Weighted cluster bounds for the ionic t–V model on the two-leg ladder at n = 3/4

Spinless fermions move on an infinite one-dimensional lattice with sites A, B, C and D in each cell. Each cell's bonds, with the far end's cell offset in brackets, are of two types:
  α (legs): A–C, B–D, C–A(1), D–B(1)
  β (rungs): A–B, C–D
Each site has three bonds.

  H = Σ_bonds [−t T_ij + V n_i n_j] + Σ_sites ε n_i,

with T_ij = c†_i c_j + h.c. and n_i = c†_i c_i. Here t = 1 and V = 1.5; ε = 0.25 on A and D; ε = −0.25 on B and C. There are n = 3/4 fermions per site, or 3 per cell, and e is the ground-state energy per site. How well do clusters of 2 to 14 sites bound e from below?

Bounds are rounded outwards (lower ones down, upper ones up), and levels are rounded down unless marked “about”; a tiny safety margin can shift even round values. Unless stated otherwise, gaps and percentages come from the printed numbers.

Single bonds. Sharing each site's terms equally among its bonds writes H − μ Σ n_i, with μ = 7.5, as a sum of two-site operators h.
  α, 4 per cell (1 = A, 2 = C): h = −T_12 + 1.5 n_1 n_2 − (29/12) n_1 − (31/12) n_2. With N = 0 to 2 fermions the lowest levels are 0, −2.5 − (1/12)√145 ≥ −3.5035 and −3.5.
  β, 2 per cell (1 = A, 2 = B): the same h as α.
A cell has ⟨Σ n_i⟩ = 3, so e ≥ [4 × (−3.5035) + 2 × (−3.5035) + 7.5 × 3]/4 ≥ 0.3697.

Upper bounds come from trial states. Uncorrelated sites, filled at random so as to minimize just the on-site terms, have energy 1.0625. A Hartree–Fock state with about equal densities on equivalent sites gives e ≤ 0.6076. Matrix-product states of bond dimension 16 and 40 give e ≤ 0.5983 and 0.5980. A gap is the distance from a lower bound to 0.5980, relative to the energy 1.0625 − 0.5980 = 0.4645 gained over the uncorrelated sites.

Anderson's clusters. Averaging a ground state over the lattice's symmetries keeps its energy and gives equivalent terms equal means. The equivalent sites are A ~ D and B ~ C. So if a cluster operator h has the same total coefficient, for each type of term, as one cell of H − μ Σ n_i, then 4e − 3μ = ⟨h⟩, which is at least the lowest level λ of h over all sectors of particle number. Each bound has its own best μ, and a cluster's means refer to a mixture of the lowest states of h with the right density. The table gives the lower bound on e when each total is shared equally, and when the shares are optimized. Sites are named by position, so B1 is site B of cell 1.
row | sites | shape | bonds | largest sector | equal weights | optimized | gap | seconds
(a) | A0 B0 C0 | path | 1α 1β | 3 | 0.1806 | 0.3724 | 49% | <0.1
(b) | A0 B0 C0 D0 | 4-ring | 2α 2β | 6 | 0.3724 | 0.3724 | 49% | <0.1
(c) | A0 C0 D0 A1 | star | 2α 1β | 6 | 0.3749 | 0.3749 | 48% | <0.1
(d) | A0 B0 C0 D0 A1 | 4-ring, one dangling site | 3α 2β | 10 | 0.3816 | 0.4782 | 26% | <0.1
(e) | A0 B0 C0 D0 A1 B1 | two 4-rings | 4α 3β | 20 | 0.4074 | 0.5539 | 9.5% | <0.1
(f) | A0 B0 C0 D0 A1 B1 C1 | two 4-rings, one dangling site | 5α 3β | 35 | 0.4218 | 0.5549 | 9.3% | 0.2
(g) | A0 B0 C0 D0 A1 B1 C1 D1 | three 4-rings | 6α 4β | 70 | 0.4680 | 0.5562 | 9.0% | 0.2
(h) | A0 B0 C0 D0 A1 B1 C1 D1 A2 | three 4-rings, one dangling site | 7α 4β | 126 | 0.4232 | 0.5651 | 7.1% | 0.4
(i) | A0 B0 C0 D0 A1 B1 C1 D1 A2 B2 | four 4-rings | 8α 5β | 252 | 0.4887 | 0.5795 | 4.0% | 0.3
(j) | A0 B0 C0 D0 A1 B1 C1 D1 A2 B2 C2 D2 | five 4-rings | 10α 6β | 924 | 0.5159 | 0.5802 | 3.8% | 1
(k) | A0 B0 C0 D0 A1 B1 C1 D1 A2 B2 C2 D2 A3 B3 | six 4-rings | 12α 7β | 3432 | 0.5248 | 0.5878 | 2.2% | 5
With equal weights (h) loses to some smaller cluster. Optimized, (e) with 6 sites beats every equal-weight row. At equal size, optimized (c) beats (b) despite having fewer bonds.

Number the sites as listed, from 1. Row (a) has bonds α 13, β 12. Its optimized weights, at μ = 7.51, round to
  h = −4 T_13 − 2 T_12 + 6 n_1 n_3 + 3 n_1 n_2 − 14.52 n_1 − 5.17 n_2 − 10.35 n_3.
With 0, 1, 2, … fermions the lowest levels are about 0.00, −17.19, −21.041, −21.040. The proved minimum gives e ≥ [−21.0406 + 7.51 × 3]/4 ≥ 0.3723. A separate certificate, not shown, has less rounded coefficients, and its own minimum over all particle numbers gives 0.3724.

Row (d) has bonds α 13 24 35, β 12 34. Its optimized weights, at μ = 5.12, round to
  h = −0.65 T_13 − 1.22 T_24 − 2.13 T_35 − 0.7 T_12 − 1.3 T_34 + 4.02 n_1 n_3 + 1.4 n_2 n_4 + 0.58 n_3 n_5 + 0.31 n_1 n_2 + 2.69 n_3 n_4 − 3.6 n_1 − 4.52 n_4 − 1.62 n_5 − 2.02 n_2 − 8.72 n_3.
The levels are about 0.00, −9.70, −12.84, −13.448, −13.447, −11.48. The proved minimum gives e ≥ [−13.4480 + 5.12 × 3]/4 = 0.4780. A separate certificate with less rounded coefficients gives 0.4782.

Row (e) has bonds α 13 24 35 46, β 12 34 56. Its optimized weights, at μ = 4.97, round to
  h = −2.23(T_13 + T_35)/2 − 1.77(T_24 + T_46)/2 − 1.05(T_12 + T_56)/2 − 0.95 T_34 + 3.35(n_1 n_3 + n_3 n_5)/2 + 2.65(n_2 n_4 + n_4 n_6)/2 + 0.51(n_1 n_2 + n_5 n_6)/2 + 2.49 n_3 n_4 − 4.2(n_1 + n_5)/2 − 5.24 n_4 − 3.75(n_2 + n_6)/2 − 6.69 n_3.
The levels are about 0.00, −7.61, −11.06, −12.52, −12.696, −12.693, −10.88. The proved minimum gives e ≥ [−12.6957 + 4.97 × 3]/4 ≥ 0.5535. A separate certificate with less rounded coefficients gives 0.5539.

Row (g) has bonds α 13 24 35 46 57 68, β 12 34 56 78. In its certificate, at μ = 5.26, h is the sum over rows of the coefficient times the average of the operators.
operators | equal share | mean at equal shares (uncertified) | optimized coefficient, rounded
T_ij on α bonds, total −4:
  T_13, T_68 | 1/3 | 0.11 | −1.1
  T_24, T_57 | 1/3 | 0.61 | −0.86
  T_35, T_46 | 1/3 | 0.52 | −2.04
T_ij on β bonds, total −2:
  T_12, T_78 | 1/2 | 0.11 | 0
  T_34, T_56 | 1/2 | 0.29 | −2
n_i n_j on α bonds, total 6:
  n_1 n_3, n_6 n_8 | 1/3 | 0.81 | 1.84
  n_2 n_4, n_5 n_7 | 1/3 | 0.19 | 1.49
  n_3 n_5, n_4 n_6 | 1/3 | 0.21 | 2.67
n_i n_j on β bonds, total 3:
  n_1 n_2, n_7 n_8 | 1/2 | 0.83 | 0.37
  n_3 n_4, n_5 n_6 | 1/2 | 0.25 | 2.63
n_i on A and D, total −10.02:
  n_1, n_8 | 1/2 | 0.97 | −2.23
  n_4, n_5 | 1/2 | 0.33 | −7.79
n_i on B and C, total −11.02:
  n_2, n_7 | 1/2 | 0.86 | −1.87
  n_3, n_6 | 1/2 | 0.85 | −9.15
The levels are about 0.00, −6.33, −10.55, −12.51, −13.34, −13.553, −13.555, −13.49, −12.04. The proved minimum gives e ≥ [−13.5552 + 5.26 × 3]/4 = 0.5562. Equal weights let ⟨n_1⟩ exceed ⟨n_4⟩ by 0.64, and the optimum brings both to about 0.72.

Reweighting (g) gains 0.0882, or 68% of its gap at equal weights. By the unrounded bounds of separate runs, reweighting only n_i n_j gives 80% of that gain, only n_i gives 69% and only T_ij gives 40%. Reweighting all but n_i n_j gives over 99%, all but n_i gives 99% and all but T_ij gives 82%.

The gap 0.0418 of (g) splits among the terms of H by the difference of their uncertified means:
term | coefficient per site | mean in the bound | in the best trial state | part of the gap
T_ij on α bonds | −1 | 0.34846 | 0.31317 | 0.0353
T_ij on β bonds | −0.5 | 0.48762 | 0.48269 | 0.0025
n_i n_j on α bonds | 1.5 | 0.52042 | 0.52409 | 0.0055
n_i n_j on β bonds | 0.75 | 0.50010 | 0.50028 | 0.0001
n_i on A and D | 0.125 | 0.72108 | 0.71436 | −0.0008
n_i on B and C | −0.125 | 0.77892 | 0.78564 | −0.0008

Result: 0.5878 ≤ e ≤ 0.5980, a gap of 2.2%. The lower bound comes from row (k), by a separate certificate that is not shown. The best mean-field energy found, 0.6076, is too high by 0.0096 to 0.0198.